A spin-1 Coulomb problem with Rashba coupling, in a Zeeman field

In effective atomic units, H = ½p² + 1.5(S_xp_y − S_yp_x) − S_z − 1/r, with spin-1 matrices S. Enclose E, the lowest level with J_z = L_z + S_z = 2, in the 2D continuum.

Bounds, including intermediate ones, are rounded outwards (lower ones down, upper ones up), and each ε up to which W ≥ 0 is proved is rounded down. Gaps and percentages come from the printed numbers.

Without the attraction, H₀ has the lowest band ½p² − √((1.5p_y)² + (1.5p_x)² + 1²). At its minimum the spin makes an angle with the field whose cosine is 4/9, and the energy is E₀ = −1.5²/2 − 1²/4.5 = −97/72.

Absorbing the coupling into a matrix gauge field costs at most (2.25 + 2.25)/2, so the diamagnetic inequality gives E ≥ −2 − 2.25 − 1 = −5.25. Giving 0.155p² to the attraction puts its lowest level in this sector, n = 3/2, at −(2/9)/0.31. Then the band of H₀ − 0.155p² starts at −1.5²/1.38 − 0.69·1²/4.5 ≥ −1.7838. Together, E ≥ −2.5007. From above, the trial function r e^(−λr) with n, m, spin = 3/2, 1, +1 has ⟨H⟩ = 0.5λ² − (2/3)λ − 1, and λ = 0.67 gives E ≤ −1.2222.

To prove E ≥ ε, show that H − ε has no negative eigenvalue. For a share t of the kinetic energy, write H − ε = [t(p² + λ²)/2 − 1/r] + W. The bracket is diagonal in the Sturmians, which are Coulomb functions with the common exponent λ and ⟨1/r⟩ = 1. Its entries are tλn − 1, with n = radial nodes + |m| + ½, so only the first few are negative. If W ≥ 0, then W ≥ WP(PWP)⁻¹PW for any projector P (Aronszajn), and with P on a few Sturmians that leaves a finite matrix. For one function φ, with w = ⟨s, Wφ⟩ on each Sturmian s, the determinant changes sign, so that one negative eigenvalue is lifted, if ⟨φ, Wφ⟩ + Σw²/(tλn − 1) < 0. Sturmians left out of a table have w = 0.

Take t = 0.263, λ = 2 and ε = −2.24. Then the band of H₀ − 0.1315p² starts at −1.5²/1.474 − 0.737·1²/4.5 ≥ −1.69024. That is at least ε + tλ²/2 = −1.714, so W ≥ 0. For the single Sturmian φ with n, m, spin = 3/2, 1, +1,
  Wφ = [2.211/r + 0.24 + 1.5(S_xp_y − S_yp_x) − S_z]φ.
The table has each operator's element between s and φ at λ = 1. By scaling, w is their sum with the weights 0.24/2 = 0.12, 1.5 and −1/2 = −0.5, plus 2.211 for s = φ.
s (n, m, spin) | overlap | S_xp_y − S_yp_x | S_z | w | tλn − 1 | w²/(tλn − 1)
3/2, 1, +1 | 3/2 | 0 | 3/2 | 1.641 | −0.211 | −12.76
5/2, 1, +1 | −√3/2 | 0 | −√3/2 | 0.3291 | 0.315 | 0.3438
5/2, 2, 0 | 0 | √6/2 | 0 | 1.837 | 0.315 | 10.71
The last column and ⟨φ, Wφ⟩ = 1.641 add up to −0.065 < 0. That lifts the bracket's only negative entry, so E ≥ −2.24.

A mixture φ = Σ c·s does better, at t = 0.27, λ = 1.8 and ε = −2.153. Then the band of H₀ − 0.135p² starts at −1.5²/1.46 − 0.73·1²/4.5 ≥ −1.70332. That covers ε + tλ²/2 = −1.7156. With ⟨X⟩ for ⟨s, Xφ⟩ at λ = 1.8,
  w = ⟨s, Wφ⟩ = 1.314·n·c + 0.533⟨1⟩ + 1.5⟨S_xp_y − S_yp_x⟩ − ⟨S_z⟩.
s (n, m, spin) | c | ⟨1⟩ | ⟨S_xp_y − S_yp_x⟩ | ⟨S_z⟩ | w | tλn − 1 | w²/(tλn − 1)
3/2, 1, +1 | 15 | 12.981 | −6.1237 | 12.981 | 14.317 | −0.271 | −756.37
5/2, 1, +1 | −1 | −8.60577 | 0 | −8.60577 | 0.73389 | 0.215 | 2.5051
5/2, 2, 0 | −5 | −6.94444 | 18.3712 | 0 | 7.4304 | 0.215 | 256.79
7/2, 1, +1 | 0 | 0.78567 | 2.5000 | 0.78567 | 3.3831 | 0.701 | 16.327
7/2, 2, 0 | 0 | 3.10565 | −1.58114 | 0 | −0.71640 | 0.701 | 0.732
7/2, 3, −1 | 0 | 0 | −9.6825 | 0 | −14.524 | 0.701 | 300.92
Here Σ cw = 176.9 and the last column sums to −179.1. Their total is negative, so E ≥ −2.153.

Now P takes all Sturmians with n ≤ N. The upper bound is Rayleigh–Ritz's in the same shells, with its own λ, and both are checked in interval arithmetic.
N | functions | λ | t | lower | upper | gap/binding | seconds, given λ
3/2 | 1 | 2.1 | 0.25 | −2.23 | −1.22 | 1.4 | 0.009
5/2 | 3 | 2.1 | 0.23 | −2.144 | −1.77 | 0.53 | 0.009
7/2 | 6 | 2 | 0.225 | −2.075 | −2.022 | 0.075 | 0.01
11/2 | 12 | 2 | 0.22 | −2.0589 | −2.0553 | 0.0051 | 0.009
15/2 | 18 | 2 | 0.22 | −2.057741 | −2.05752 | 3.1e-4 | 0.01
21/2 | 27 | 2 | 0.22 | −2.0576706 | −2.0576672 | 4.8e-6 | 0.009
29/2 | 39 | 2 | 0.22 | −2.0576692657 | −2.0576692575 | 1.2e-8 | 0.01
The binding energy obeys 0.7104470352 ≤ E₀ − E ≤ 0.7104470435, and relative gaps use its lower end. The earlier lower bounds fall short of the best upper one by 449% (diamagnetic inequality), 62% (shared kinetic energy), 26% (one-function projection) and 13% (mixture).

Perturbation theory from −2/9 adds −1 at first order, and −2.25 (|m| = 2) at second order. Its total, −3.47, is below the best lower bound by 199% of the binding energy.

At N = 15/2 and λ = 2, a small t leaves more Sturmians with tλn < 1, and a large t makes W ≥ 0 fail sooner:
t | 1/(tλ) | W ≥ 0 is proved up to ε = | lower
0.02 | 25.0 | −1.4058 | none found
0.06 | 8.33 | −1.5257 | none found
0.1 | 5.00 | −1.6500 | −2.0588
0.22 | 2.27 | −2.0557 | −2.057741
0.44 | 1.14 | −3.0134 | −3.014

The best Ritz function's moments (uncertified), with the first trial's in brackets, are ⟨1/r⟩ ≈ 0.907 (0.447), ⟨r⟩ ≈ 1.36 (2.99), ⟨S_xp_y − S_yp_x⟩ ≈ −1.49 (0) and ⟨S_z⟩ ≈ 0.487 (1.00). The weights of abs(m) = 1, 2 and 3 are 0.5579, 0.3713 and 0.0708.

Varying the Zeeman field:
Zeeman field | E₀ | binding at least | at most
0 | −1.125 | 0.62478 | 0.62483
0.5 | −85/72 | 0.67644 | 0.67646
1 | −97/72 | 0.71044 | 0.71045
2 | −145/72 | 0.67135 | 0.67136
4 | −4 | 0.41493 | 0.41496
So the binding energy isn't monotonic in it.

The sector's lowest level of H + gS_z is concave in g, and its slope is the mean ⟨S_z⟩. So the chords between lower bounds at ±g and E ≤ −2.0576692575 enclose that mean.
g | lower at g | lower at −g | mean ≥ | ≤
0.3 | −1.9266548174 | −2.2178760682 | 0.436 | 0.535
0.03 | −2.0432008957 | −2.0724300039 | 0.4822 | 0.4921
0.003 | −2.0562092184 | −2.0591322367 | 0.48667 | 0.48766